Effective mass along ∇x from the ground state's density, in a tetragonal lattice with space group P4̄c2

In the infinite continuum, H = −∇² + (∇²√ρ)/√ρ has ground state √ρ, where

ρ = 1 − 0.3 C₁ + 0.4 C₂ + 0.4 C₃
C₁ = cos x + cos y
C₂ = sin x sin y sin z
C₃ = cos x sin 2z − cos y sin 2z

The coordinates are the phases of the reciprocal basis vectors, in which ∇² = ∂x² + ∂y² + 0.75∂z². For small k along ∇x the lowest band is φ|k|². Bound φ = m/m*, which is also a mean-field condensate's superfluid fraction at this density.

Bounds and percentage ranges are rounded outwards (lower limits down, upper ones up). Percentages come from the printed numbers.

For periodic u, the state √ρ exp(iκ(x + u)) has energy κ²J, where J = ⟨ρ|∇(x + u)|²⟩ is a mean over the cell. The best u is exact to order κ², so φ = min J. Subdividing the cell proves 0.19 ≤ ρ ≤ 1.81, so φ ≥ 0.19. By Cauchy–Schwarz, any conserved current also gives a lower bound. A uniform one gives φ ≥ 1/⟨1/ρ⟩ ≥ 0.76, and straight streamlines (Leggett) the mean of each line's harmonic mean, φ ≥ 0.87. At fixed x, ρ averages to 1 − 0.3 cos x, so the best u(x) gives the harmonic mean of that, φ ≤ 0.954.

Any u has a residual r = ∇·ρ∇(x + u), and correcting it would lower J by exactly ⟨r (−∇·ρ∇)⁻¹ r⟩. Replacing ρ there by its extremes puts the minimum between J − R/0.19 and J − R/1.81, where R = ⟨r (−∇²)⁻¹ r⟩. These 21 waves are needed, with −∇²f = tf:

wave | t | mean square
f₁ = sin x | 1 | 1/2
f₂ = cos x sin y sin z | 2.75 | 1/8
f₃ = sin x sin 2z | 4 | 1/4
f₄ = sin y sin z | 1.75 | 1/4
f₅ = sin y cos z | 1.75 | 1/4
f₆ = sin x cos y | 2 | 1/4
f₇ = sin 2x | 4 | 1/2
f₈ = sin x cos y sin 2z | 5 | 1/8
f₉ = cos 2x sin y sin z | 5.75 | 1/8
f₁₀ = cos 2x sin y cos z | 5.75 | 1/8
f₁₁ = cos x sin 2y sin z | 5.75 | 1/8
f₁₂ = cos x sin 2y cos z | 5.75 | 1/8
f₁₃ = sin 2x sin 2z | 7 | 1/4
f₁₄ = sin 2x cos 2z | 7 | 1/4
f₁₅ = sin y cos 3z | 7.75 | 1/4
f₁₆ = sin 2x cos 2y | 8 | 1/4
f₁₇ = sin 2x cos 2y cos 2z | 11 | 1/8
f₁₈ = cos 2x sin y cos 3z | 11.75 | 1/8
f₁₉ = cos x sin 2y cos 3z | 11.75 | 1/8
f₂₀ = sin x cos y cos 4z | 14 | 1/8
f₂₁ = sin 2x cos 4z | 16 | 1/4

∇x·∇C₁ = −f₁, ∇x·∇C₂ = f₂ and ∇x·∇C₃ = −f₃. So u = 0 has r = 0.3 f₁ + 0.4 f₂ − 0.4 f₃ and R = 0.3²×(1/2)/1 + 0.4²×(1/8)/2.75 + 0.4²×(1/4)/4 ≈ 0.06227, giving 0.672 ≤ φ ≤ 0.966, which gains nothing from below. Next vary u in f₁, f₂ and f₃.

−∇·(C₁∇f₁) = f₆ + f₇
−∇·(C₂∇f₁) = −f₉
−∇·(C₃∇f₁) = −f₈ + f₁₃
−∇·(C₁∇f₂) = (7/8) f₄ + (15/8) f₉ + (15/8) f₁₁
−∇·(C₂∇f₂) = (1/4) f₇ − (7/16) f₁₄ − (1/2) f₁₆ + (11/16) f₁₇
−∇·(C₃∇f₂) = (1/16) f₅ + (9/16) f₁₀ − (9/16) f₁₂ − (13/16) f₁₅ − (21/16) f₁₈ + (21/16) f₁₉
−∇·(C₁∇f₃) = 4 f₈ + (5/2) f₁₃
−∇·(C₂∇f₃) = (3/8) f₅ − (7/8) f₁₀ − (9/8) f₁₅ + (13/8) f₁₈
−∇·(C₃∇f₃) = −(1/2) f₆ + (1/2) f₇ + (7/2) f₂₀ − 2 f₂₁

With coefficients c₁, c₂ and c₃, J = 1 − 0.3 c₁ − 0.1 c₂ + 0.2 c₃ + 0.5 c₁² + 0.34375 c₂² + c₃². Near its minimum, u = 0.3 f₁ + 0.15 f₂ − 0.1 f₃ has J ≈ 0.9377 and
r = −0.0125 f₂ + 0.039375 f₄ + 0.01125 f₅ + 0.07 f₆ + 0.095 f₇ + 0.204375 f₉ − 0.06875 f₁₀ + 0.084375 f₁₁ + 0.03375 f₁₂ − 0.195 f₁₃ + 0.02625 f₁₄ + 0.00375 f₁₅ + 0.03 f₁₆ − 0.04125 f₁₇ + 0.14375 f₁₈ − 0.07875 f₁₉ + 0.14 f₂₀ − 0.08 f₂₁.
Then R ≈ 0.00517 (its largest parts being 26% from f₁₃, 22% from f₇ and 18% from f₉), so 0.910 ≤ φ ≤ 0.935. The best u has the symmetry of ∇x·∇ρ, and all such waves up to a cutoff give:

symmetrized waves in u | J ≤ | φ ≥ | φ ≤ | width/(1 − φ) | time
9 with t ≤ 4 | 0.936 | 0.917 | 0.934 | 25% | 1 ms
21 with t ≤ 7 | 0.9329 | 0.9265 | 0.9322 | 8.3% | 9 ms
49 with t ≤ 11.75 | 0.9322 | 0.9290 | 0.9318 | 4.1% | 2 ms
111 with t ≤ 20 | 0.93149 | 0.93084 | 0.93142 | 0.84% | 11 ms
245 with t ≤ 35 | 0.93135 | 0.93122 | 0.93134 | 0.17% | 14 ms
422 with t ≤ 50 | 0.931322 | 0.931291 | 0.931319 | 0.041% | 40 ms

So 1.073745 ≤ m*/m ≤ 1.073779. Second order in ρ − 1 gives 1 − 0.06227, which is provably too high, by 9.3% to 9.4% of 1 − φ. Along ∇z, φ lies in [0.9254, 0.9256], so that direction is heavier.

Changing the modulation gives:

ρ | second order | certified φ
1 − 0.15 C₁ + 0.2 C₂ + 0.2 C₃ | 0.9844 | [0.9840, 0.9841]
1 + 0.4 C₂ + 0.4 C₃ | 0.9827 | [0.9817, 0.9818]
1 − 0.3 C₁ + 0.4 C₃ | 0.9450 | [0.9404, 0.9405]
1 − 0.3 C₁ + 0.4 C₂ | 0.9477 | [0.9441, 0.9442]